Choosing moments to bound the energy of a 12-site piece of the square lattice in the Hubbard model

The sites, with one orbital each, lie on a square grid:

 1   2
 3   4   5   6
     7   8   9  10
        11      12

The 14 nearest-neighbour bonds are 1–2, 3–4–5–6, 7–8–9–10, 1–3, 2–4, 4–7, 5–8, 6–9, 8–11 and 10–12. The Hamiltonian is H = −t Σ hᵢⱼ + U Σ nᵢ↑nᵢ↓, where hᵢⱼ = Σσ (c†ᵢσ cⱼσ + h.c.) hops along a bond. Here t = 1 and U = 3, so energies are in units of t.

E₀ is the lowest energy of this finite lattice model with 10 electrons. Which of nine families of constraints raise a lower bound on it most?

Bounds are rounded outwards (lower ones down, upper ones up), and in the table of candidates, shares between 1.5% and 2% are rounded down. Unless stated otherwise, gaps and percentages come from the printed numbers.

The one-electron levels are ±2.726, ±1.985, ±1.291, ±0.807, ±0.561 and 0 (twice), so 10 free electrons close a shell below a gap of 0.561, at a total of −14.74. With the interaction, the best determinant found, which breaks spin symmetry with |n↑ − n↓| up to 0.72, gives E₀ ≤ −8.8500, and a Lanczos vector of spin 0 over 627,264 determinants gives E₀ ≤ −9.9948. Their difference, 1.1448, serves as the correlation energy.

A ground state makes the matrix ⟨A†B⟩ positive semidefinite for A, B in any list of operators, and has ⟨A†(Σnᵢ − 10)⟩ = 0, so the least ⟨H⟩ under these conditions is a lower bound. The first list has 1, cᵢσ, nᵢ, nᵢ↑nᵢ↓, cᵢ↑cᵢ↓, the spins Sᵢ and their adjoints. Averaging over spin rotations and the symmetry (2↔3) leaves 413 unknown moments, and the bound is −14.7386, which up to rounding is no better than dropping the interaction. No state has the optimal moments found. They make site 8 empty, single and double with probabilities p₀ = 0.0002, p₁ = 0.9998 and p₂ = 0.0000, for which Cauchy–Schwarz limits √(⟨h₅₈⟩² + ⟨h₇₈⟩² + ⟨h₈₉⟩² + ⟨h₈,₁₁⟩²) to √(8p₁)(√p₀ + √p₂) = 0.04, yet they have √(0.402² + 0.931² + 0.766² + 1.519²) = 1.98.

At site 5 the equations of motion are
  [c₅↑, H] = −c₄↑ − c₆↑ − c₈↑ + 3n₅↓c₅↑,
  [n₅↓c₅↑, H] = 3n₅↓c₅↑ − (n₅↓c₄↑ − S⁻₅c₄↓ + c†₄↓c₅↑c₅↓) − (n₅↓c₆↑ − S⁻₅c₆↓ + c†₆↓c₅↑c₅↓) − (n₅↓c₈↑ − S⁻₅c₈↓ + c†₈↓c₅↑c₅↓).
They suggest some of these nine candidates, each taken together with adjoints, spin-rotated images and i ↔ j:
- Hubbard operators: nᵢ↓cᵢ↑ on the 12 sites
- bond hops: c†ᵢσ cⱼσ′ on the 14 bonds
- spin-dressed electrons: Sᶻᵢcⱼ↑ + S⁻ᵢcⱼ↓ on the 14 bonds
- charge-dressed electrons: nᵢcⱼ↑ on the 14 bonds
- pair-dressed holes: c†ⱼ↓cᵢ↑cᵢ↓ on the 14 bonds
- spin-3/2 operators: S⁺ᵢcⱼ↓ on the 14 bonds
- assisted hops: Σσ (nᵢ,−σ − ½)c†ᵢσ cⱼσ on the 14 bonds
- distant pair dressings: c†ₖ↓cᵢ↑cᵢ↓ on the 18 pairs i, k two bonds apart
- two-site density matrices: ρ ⪰ 0 on the 14 bonds

Each round tries every candidate left. The table gives the share of the remaining gap that it closes, and the best is kept. A row ends when its family is kept, and too large means over 3500 moments. Nothing tried in round 5 reaches 2%, so we stop there. Figures for sets whose bounds aren't printed use unrounded values.

candidate | round 1 | round 2 | round 3 | round 4 | round 5
Hubbard operators | 73%
bond hops | 49% | 2% | 3% | 6%
spin-dressed electrons | 0% | 52%
charge-dressed electrons | 26% | 19% | 9% | too large | too large
pair-dressed holes | 40% | 7% | 7% | too large | too large
spin-3/2 operators | 0% | 0% | 5% | 4% | 1.7%
assisted hops | 34% | 5% | 1% | too large | too large
distant pair dressings | 4% | 14% | 10%
two-site density matrices | 34% | 9% | 1% | 1.9% | 1%

round | added | moments | largest block | seconds for the kept set | E₀ ≥ | gap/correlation energy
1 | Hubbard operators | 580 | 22 | 0.2 | −11.2888 | 113%
2 | spin-dressed electrons | 1275 | 46 | 1.3 | −10.6223 | 55%
3 | distant pair dressings | 2780 | 77 | 9.5 | −10.5618 | 50%
4 | bond hops | 3299 | 77 | 13 | −10.5277 | 47%

The spin-dressed electrons work together with the Hubbard operators: they raise the bound by under 0.001 in round 1, but by 0.6665 in round 2. Once the Hubbard operators are in, the gain from bond hops falls from 2.326 to 0.032. Leaving one family out of the final set multiplies its gap by 3.1 (Hubbard operators), 1.98 (spin-dressed electrons), 1.15 (distant pair dressings) and 1.06 (bond hops).

Here are some uncertified moments of the optima found, beside the symmetry-averaged trial state's. Spin correlations are left out where the energy needn't fix them yet.

moment | round 1 | round 2 | round 4 | trial state
⟨n₁⟩ | 0.774 | 0.794 | 0.808 | 0.820
⟨n₂⟩ | 0.854 | 0.799 | 0.779 | 0.593
⟨n₄⟩ | 0.808 | 0.817 | 0.828 | 0.894
⟨n₅⟩ | 0.828 | 0.819 | 0.822 | 0.849
⟨n₆⟩ | 0.803 | 0.855 | 0.857 | 0.911
⟨n₁↑n₁↓⟩ | 0.045 | 0.062 | 0.066 | 0.090
⟨n₂↑n₂↓⟩ | 0.035 | 0.043 | 0.044 | 0.029
⟨n₄↑n₄↓⟩ | 0.071 | 0.089 | 0.093 | 0.133
⟨n₅↑n₅↓⟩ | 0.048 | 0.071 | 0.072 | 0.098
⟨n₆↑n₆↓⟩ | 0.049 | 0.075 | 0.076 | 0.113
⟨h₁₂⟩ | 1.065 | 1.035 | 1.023 | 1.094
⟨h₂₄⟩ | 0.761 | 0.753 | 0.750 | 0.663
⟨h₄₅⟩ | 0.783 | 0.821 | 0.830 | 0.894
⟨h₄₇⟩ | 0.931 | 0.904 | 0.914 | 1.058
⟨h₅₆⟩ | 1.085 | 1.096 | 1.098 | 1.182
⟨S₁·S₂⟩ | – | −0.229 | −0.230 | −0.173
⟨S₂·S₄⟩ | – | −0.142 | −0.135 | −0.060
⟨S₄·S₅⟩ | – | −0.123 | −0.133 | −0.131
⟨S₄·S₇⟩ | – | −0.154 | −0.162 | −0.209

The mean occupations per one-electron orbital, each rounded on its own, are:

level | round 1 | round 2 | round 4 | trial state
−2.726 | 1.954 | 1.940 | 1.934 | 1.925
−1.985 | 1.910 | 1.898 | 1.890 | 1.890
−1.291 | 1.764 | 1.839 | 1.831 | 1.848
−0.807 | 1.508 | 1.663 | 1.668 | 1.802
−0.561 | 1.232 | 1.352 | 1.387 | 1.751
0.000 | 0.653 | 0.435 | 0.428 | 0.127
0.561 | 0.195 | 0.145 | 0.141 | 0.153
0.807 | 0.122 | 0.137 | 0.132 | 0.151
1.291 | 0.006 | 0.085 | 0.087 | 0.114
1.985 | 0.003 | 0.039 | 0.041 | 0.059
2.726 | 0.001 | 0.030 | 0.033 | 0.052

With the multipliers checked in interval arithmetic, the families kept give −10.5277 ≤ E₀ ≤ −9.9948. For other values of U, here is the bracket with the first list and Hubbard operators, and the share of it that one more family closes.

U | −8 | −2 | 1 | 2 | 4 | 8 | 16
E₀ ≤ | −44.178 | −20.011 | −12.778 | −11.215 | −9.084 | −7.193 | −5.889
E₀ ≥ | −45.349 | −20.585 | −13.012 | −11.985 | −10.767 | −9.566 | −8.658
bond hops | 0.1% | 0.3% | 0.2% | 2% | 3% | 2% | 2%
spin-dressed electrons | 12% | 22% | 54% | 54% | 51% | 55% | 57%
charge-dressed electrons | 23% | 24% | 22% | 19% | 20% | 25% | 32%
pair-dressed holes | 16% | 14% | 10% | 8% | 6% | 5% | 3%
spin-3/2 operators | 0% | 0% | 0% | 0% | 0% | 0% | 0%
assisted hops | <0.1% | 0% | <0.1% | 2% | 9% | 23% | 42%
distant pair dressings | 8% | 17% | 16% | 16% | 11% | 8% | 4%
two-site density matrices | 1% | 0.1% | 2% | 6% | 13% | 25% | 42%